The lowest energy per electron in the pair-hopping model on the square lattice of columnar dimers

Spin-½ electrons move on an infinite two-dimensional lattice with sites A and B in each cell. Each cell's bonds, with the far end's cell offset in brackets, are of three types:
  α (dimers): A–B, with t = 1, W = 0.5
  β (between dimers): B–A(1,0), with t = 0.5, W = 0.12
  γ (between dimers): A–A(0,1), B–B(0,1), with t = 0.5, W = 0.12
Each site has four bonds.

  H = Σ_bonds [−t T_ij − W P_ij] + Σ_sites U d_i,

with T_ij = Σ_σ (c†_iσ c_jσ + h.c.), n_i = n_i↑ + n_i↓, d_i = n_i↑ n_i↓ and P_ij = c†_i↑ c†_i↓ c_j↓ c_j↑ + h.c. Here U = −2. What is the least x = x_c for which H + xN ≥ 0 at every electron number N? Then −x_c is the infimum of the energy per electron.

Bounds are rounded outwards (lower ones down, upper ones up), and Lanczos's values of Δ up. Percentages come from the printed bounds.

A lower bound on x_c. A pair of energy Δ shows that x_c ≥ −Δ/2. At wave vector k the one-electron levels solve ε² + (2 cos k₂)ε − 0.75 − cos k₁ + 0.5 cos 2k₂ = 0. Apply c†_A↑ c†_A↓ + c†_B↑ c†_B↓, summed over the cells R with phase exp(ik·R) at k = (0, 0), to the empty lattice. Lanczos's recursion from this state has the diagonal elements −2.86, 0, 0, 0, 0 and squared couplings 7, 50/7, 1067/175, ≈6.8462. Numbers marked ≈ are rounded from exact fractions, which the later steps use. Two vectors give Δ = −1.43 − √(2.0449 + 7) ≤ −4.4374, and further ones −4.8963, −5.0516 and −5.1241.
A larger basis has every configuration, up to translation, that H reaches in a few steps from a pair within one site. With 122 of them, the lowest Δ is about −5.165 at k = (0, 0), −4.630 at (0, π/2), −3.881 at (0, π), −3.970 at (2π/3, 2π/3), −4.655 at (π, 0), −4.113 at (π, π/2) and −3.381 at (π, π). At k = (0, 0) the proved bounds are:
steps | configurations | x_c is at least
1 | 10 | 2.2187
2 | 26 | 2.4589
3 | 50 | 2.5359
4 | 82 | 2.5682
6 | 170 | 2.5896
9 | 362 | 2.5958
12 | 626 | 2.5968
One electron at k = (0, 0) has energy at most −2.5000, so x_c ≥ 2.5, which is no better.

An upper bound. Spread the terms of one cell of H + xN over equivalent places in a cluster operator h, or in several (I, II, …). The whole is then a positive sum of symmetric copies of these, so if the empty state is lowest in each, it is an exact ground state. The table has the least x for which this was proved, with each type of term's total shared equally and with the shares optimized. In equal sharing, each of several clusters counts once for every symmetric copy that it has per cell. All sites are equivalent. Sites are named by position, so B10 is site B of cell (1,0).
row | sites | bonds | equal weights | optimized | excess over 2.5968 | seconds
(a) | A00 B00; B00 A10; A00 A01 | 1α; 1β; 1γ | 5.124 | 3.316 | 28% | <0.1
(b) | A00 B00 A01; A00 B00 A10 | 1α 1γ; 1α 1β | 3.377 | 3.111 | 20% | <0.1
(c) | A00 B00 B01 A10 | 1α 1β 1γ | 3.669 | 3.000 | 16% | <0.1
(d) | A00 B00 A01 B01 A10 | 2α 1β 2γ | 3.165 | 2.936 | 13% | 0.1
(e) | B00 A01 B01 B02 A11 | 1α 1β 2γ | 4.026 | 2.927 | 13% | <0.1
(f) | A00 B00 A01 B01 A10 B10 | 3α 1β 2γ | 3.262 | 2.897 | 12% | 0.3
(g) | A00 B00 A01 B01 B02 A11 | 2α 1β 3γ | 3.374 | 2.883 | 11% | 0.3
(h) | A00 B00 A01 B01 A02 B02 A11 | 3α 1β 4γ | 3.227 | 2.850 | 9.8% | 0.7
(i) | A00 B00 A01 B01 A10 B10 A11 B11 | 4α 2β 4γ | 2.979 | 2.837 | 9.2% | 3
(j) | B01 A10 B10 A11 B11 A12 B12 A21 | 3α 2β 4γ | 3.352 | 2.817 | 8.5% | 3

Row (a), with sites numbered from 1 as listed, has bonds α 12 in I, β 12 in II and γ 12 in III. At x = 3.32, take
  h on I = −T_12 − 0.5 P_12 − 1.288(d_1 + d_2)/2 + 2.655(n_1 + n_2)/2.
  h on II = −0.5 T_12 − 0.12 P_12 − 0.904(d_1 + d_2)/2 + 1.328(n_1 + n_2)/2.
  h on III = −T_12 − 0.24 P_12 − 1.808(d_1 + d_2)/2 + 2.657(n_1 + n_2)/2.
With 1, 2, … electrons the lowest levels are all positive: about 0.33, 0.003, 2.34, 4.02 on I; 0.16, 0.002, 1.04, 1.75 on II; 0.33, 0.005, 2.08, 3.51 on III. So x_c ≤ 3.32. The table's 3.316 has a separate certificate, not shown, with less rounded coefficients.

Row (b) has bonds α 12, γ 13 in I and α 12, β 23 in II. At x = 3.12, take
  h on I = −0.789 T_12 − T_13 − 0.183 P_12 − 0.24 P_13 − 2.497 d_1 − 0.129 d_2 − 0.622 d_3 + 2.667 n_1 + 0.691 n_2 + 1.107 n_3.
  h on II = −0.211 T_12 − 0.5 T_23 − 0.317 P_12 − 0.12 P_23 + 0.461 d_1 − 0.723 d_2 − 0.49 d_3 + 0.072 n_1 + 1.06 n_2 + 0.643 n_3.
The levels are all positive: about 0.22, 0.009, 0.77, 1.35, 4.05, 5.68 on I; 0.005, 0.004, 0.23, 0.68, 1.96, 2.80 on II. So x_c ≤ 3.12. The table's 3.111 has a separate certificate.

Row (d) has bonds α 12 34, β 25, γ 13 24. At x = 2.94, take
  h = −0.779 T_12 − 0.221 T_34 − 0.5 T_25 − 0.221 T_13 − 0.779 T_24 − 0.634 P_12 + 0.134 P_34 − 0.12 P_25 + 0.191 P_13 − 0.431 P_24 − 0.665 d_1 − 1.786 d_2 − 0.559 d_3 − 0.813 d_4 − 0.177 d_5 + 1.162 n_1 + 2.725 n_2 + 0.387 n_3 + 1.161 n_4 + 0.445 n_5.
The levels are all positive: about 0.12, 0.004, 0.22, 0.22, 0.79, 1.15, 2.22, 2.66, 5.83, 7.76. So x_c ≤ 2.94. The table's 2.936 has a separate certificate.

Row (f) has bonds α 12 34 56, β 25, γ 13 24. At x = 2.9, take
  h = −0.625 T_12 − 0.233 T_34 − 0.142 T_56 − 0.5 T_25 − 0.254 T_13 − 0.746 T_24 − 0.724 P_12 + 0.119 P_34 + 0.105 P_56 − 0.12 P_25 + 0.237 P_13 − 0.477 P_24 − 0.504 d_1 − 1.348 d_2 − 0.75 d_3 − 0.725 d_4 − 0.672 d_5 − 0.001 d_6 + 1.012 n_1 + 2.421 n_2 + 0.488 n_3 + 1.131 n_4 + 0.708 n_5 + 0.04 n_6.
The levels are all positive: about 0.0007, 0.002, 0.008, 0.01, 0.24, 0.30, 0.96, 1.23, 2.28, 2.73, 5.71, 7.60. So x_c ≤ 2.9. The table's 2.897 has a separate certificate.

Row (j) is best, and equal weights reach only 2.979. Result: 2.5968 ≤ x_c ≤ 2.817. So no larger complex can lie more than 0.2202 per electron below the best of the trial states. The upper bound comes from row (j), by a separate certificate that is not shown.